Intermediate Hamiltonians for the tanh-regularized Coulomb potential

In the continuum in three dimensions, H = −½∇² + V(r) in atomic units, with V(r) = −tanh(0.1r)/r. Bound the lowest level E with ℓ = 0 and with ℓ = 1, by splitting off a solvable Coulomb Hamiltonian H₀ and projecting the rest on N functions. Errors, in brackets, are relative to the binding energy.

Bounds are rounded outwards (lower ones down, upper ones up), and the Sturmians' κ and Z in the safe direction. Errors come from the printed numbers.

Write H = H₀ + W with W > 0. By Cauchy–Schwarz, W ≥ Σ|i⟩(B⁻¹)ᵢⱼ⟨j| for any N functions, where Bᵢⱼ = ⟨i|1/W|j⟩. Bazley takes H₀'s lowest eigenstates, so the levels are bounded below by those of an N×N matrix, but capped at the first level of H₀ that is left out. Ritz's upper bound uses ⟨i|W|j⟩ in place of B⁻¹. Integrals and eigenvalues are enclosed in interval arithmetic, and errors are measured from the middle of a validated node count's interval. The tables give that matrix's lowest eigenvalue, the cap, and the resulting bounds.

For ℓ = 0, −0.0679385837 < E < −0.0679385836, and the next level is between −0.04059 and −0.04058. The base potential −1.05/r leaves W = 1.05/r − tanh(0.1r)/r. H₀'s levels begin −0.55125, −441/3200 and −49/800, and its first two reduced radial functions are r e^(−21r/20) and (1 − 21r/40)r e^(−21r/40). In the first, ⟨1/W⟩ ≈ 1.674323, whose inverse 0.597256 replaces ⟨W⟩ ≈ 1.00338. For N = 2, with normalized functions, B ≈ [[1.674323, −0.9053069], [−0.9053069, 13.06001]] and B⁻¹ ≈ [[0.620514, 0.0430134], [0.0430134, 0.0795513]].
N | matrix's lowest | cap | lower | Ritz | lower, next level
1 | 0.0460 | −441/3200 | −0.1379 (103%) | 0.453 (767%) | −0.1379 (240%)
2 | −0.07141 | −49/800 | −0.0715 (5.2%) | −0.0560 (18%) | −0.0613 (51%)
3 | −0.06944 | −441/12800 | −0.0695 (2.3%) | −0.06736 (0.85%) | −0.0469 (16%)
4 | −0.06914 | −0.02205 | −0.0692 (1.9%) | −0.06750 (0.65%) | −0.0442 (8.9%)
6 | −0.06898 | −9/800 | −0.0690 (1.6%) | −0.06755 (0.57%) | −0.0430 (6.0%)
The cap sets the lower bound on E at N = 1.

The deeper base −2.5/r, tuned for N = 6, has the levels −25/8, −25/32 and −25/72. In its lowest state, ⟨1/W⟩ ≈ 0.2479686, whose inverse 4.03277 replaces ⟨W⟩ ≈ 6.15016. For N = 2, with normalized functions, B ≈ [[0.247969, −0.0975593], [−0.0975593, 1.07814]] and B⁻¹ ≈ [[4.18163, 0.378390], [0.378390, 0.961763]].
N | matrix's lowest | cap | lower | Ritz | lower, next level
1 | 0.9078 | −25/32 | −0.782 (1050%) | 3.03 (4560%) | −0.782 (1830%)
2 | 0.0397 | −25/72 | −0.348 (412%) | 0.098 (244%) | −0.348 (757%)
3 | −0.05388 | −25/128 | −0.196 (188%) | −0.0447 (34%) | −0.196 (383%)
4 | −0.067434 | −1/8 | −0.1250 (84%) | −0.0662 (2.6%) | −0.1250 (208%)
6 | −0.068151 | −25/392 | −0.06816 (0.33%) | −0.06780 (0.20%) | −0.0638 (57%)
The cap sets the lower bound on E at N = 1, 2, 3 and 4.

Bound Coulomb states are not complete, but the Sturmians Sₙ, which are r e^(−κr) times Laguerre polynomials orthonormal in the weight 1/r, are. With a base −Z/r, they make H₀ + ½κ² diagonal, with entries κ(n + 1) − Z for n = 0, 1, …. Projecting W on Sₙ/r then proves E ≥ −½κ² if that diagonal plus B⁻¹ is positive, and no omitted entry is negative. Any Z ≥ 1 keeps W positive, and Z is taken about as large as the omitted entries allow. The Ritz column uses its own κ, at which −½κ² is its result. For N = 1, κ = 0.525 and Z = 1.05 give the entries −0.525 and 0, and B⁻¹ ≈ 0.843765 lifts the first to 0.32. For N = 2, κ = 0.36896 and Z = 1.1 give the entries −0.73104, −0.36208 and 0.00688. Then B ≈ [[1.243231, −0.3330582], [−0.3330582, 1.872130]], and the sum [[0.1135697, 0.1502589], [0.1502589, 0.1988025]] has determinant 2.0×10⁻⁷.
N | κ | Z | lower | Sturmian Ritz | time
1 | 0.525 | 1.05 | −0.1379 (103%) | −0.0456 (33%) | 0.1 s
2 | 0.36896 | 1.1 | −0.06807 (0.19%) | −0.0646 (4.9%) | 0.4 s
3 | 0.368627 | 1.47 | −0.0679430 (0.0065%) | −0.067855 (0.12%) | 0.6 s
4 | 0.36861542 | 1.84 | −0.067938664 (0.00012%) | −0.0679315 (0.010%) | 0.9 s
From below, two Sturmians beat the best result with six bound states.

For ℓ = 1, −0.050907550 < E < −0.050907549, and the next level is between −0.031032 and −0.031031. With the base −1.05/r, H₀'s levels begin −441/3200, −49/800 and −441/12800, and its first two reduced radial functions are r²e^(−21r/40) and (1 − 7r/40)r²e^(−7r/20). In the first, ⟨1/W⟩ ≈ 9.54694, whose inverse 0.104746 replaces ⟨W⟩ ≈ 0.183277. For N = 2, with normalized functions, B ≈ [[9.54694, −8.64262], [−8.64262, 74.9992]] and B⁻¹ ≈ [[0.116945, 0.0134763], [0.0134763, 0.0148864]].
N | matrix's lowest | cap | lower | Ritz | lower, next level
1 | −0.03307 | −49/800 | −0.0613 (20%) | 0.0455 (189%) | −0.0613 (98%)
2 | −0.05217 | −441/12800 | −0.0522 (2.5%) | −0.05028 (1.2%) | −0.0345 (11%)
3 | −0.051516 | −0.02205 | −0.05152 (1.2%) | −0.05075 (0.31%) | −0.03168 (2.1%)
4 | −0.051334 | −49/3200 | −0.05134 (0.85%) | −0.050825 (0.16%) | −0.03146 (1.4%)
6 | −0.051215 | −441/51200 | −0.05122 (0.61%) | −0.050856 (0.10%) | −0.03134 (0.99%)
The cap sets the lower bound on E at N = 1.

The deeper base −2.5/r, tuned for N = 6, has the levels −25/32, −25/72 and −25/128. In its lowest state, ⟨1/W⟩ ≈ 0.883741, whose inverse 1.13155 replaces ⟨W⟩ ≈ 1.46405. For N = 2, with normalized functions, B ≈ [[0.883741, −0.356986], [−0.356986, 2.52038]] and B⁻¹ ≈ [[1.20022, 0.169999], [0.169999, 0.420844]].
N | matrix's lowest | cap | lower | Ritz | lower, next level
1 | 0.3503 | −25/72 | −0.348 (584%) | 0.683 (1440%) | −0.348 (1020%)
2 | 0.00398 | −25/128 | −0.196 (285%) | 0.0308 (161%) | −0.196 (532%)
3 | −0.04468 | −1/8 | −0.1250 (146%) | −0.0406 (20%) | −0.1250 (303%)
4 | −0.050748 | −25/288 | −0.0869 (71%) | −0.05056 (0.68%) | −0.0869 (180%)
6 | −0.050908485 | −25/512 | −0.05090849 (0.0018%) | −0.0509064 (0.0023%) | −0.0489 (58%)
The cap sets the lower bound on E at N = 1, 2, 3 and 4.

With Sturmians, the entries are κ(n + 2) − Z. For N = 1, κ = 0.35 and Z = 1.05 give the entries −0.35 and 0, and B⁻¹ ≈ 0.481869 lifts the first to 0.13. For N = 2, κ = 0.319156 and Z = 1.27 give the entries −0.631688, −0.312532 and 0.006624. Then B ≈ [[1.439889, −0.4296791], [−0.4296791, 1.910037]], and the sum [[0.112787, 0.167476], [0.167476, 0.248693]] has determinant 1.1×10⁻⁶.
N | κ | Z | lower | Sturmian Ritz | time
1 | 0.35 | 1.05 | −0.0613 (20%) | −0.0400 (21%) | 0.1 s
2 | 0.319156 | 1.27 | −0.050931 (0.046%) | −0.05008 (1.6%) | 0.4 s
3 | 0.3190878 | 1.59 | −0.05090852 (0.0019%) | −0.050894 (0.027%) | 0.7 s
4 | 0.31908552 | 1.91 | −0.05090779 (0.00047%) | −0.0509057 (0.0036%) | 1.1 s
From below, four Sturmians beat the best result with six bound states.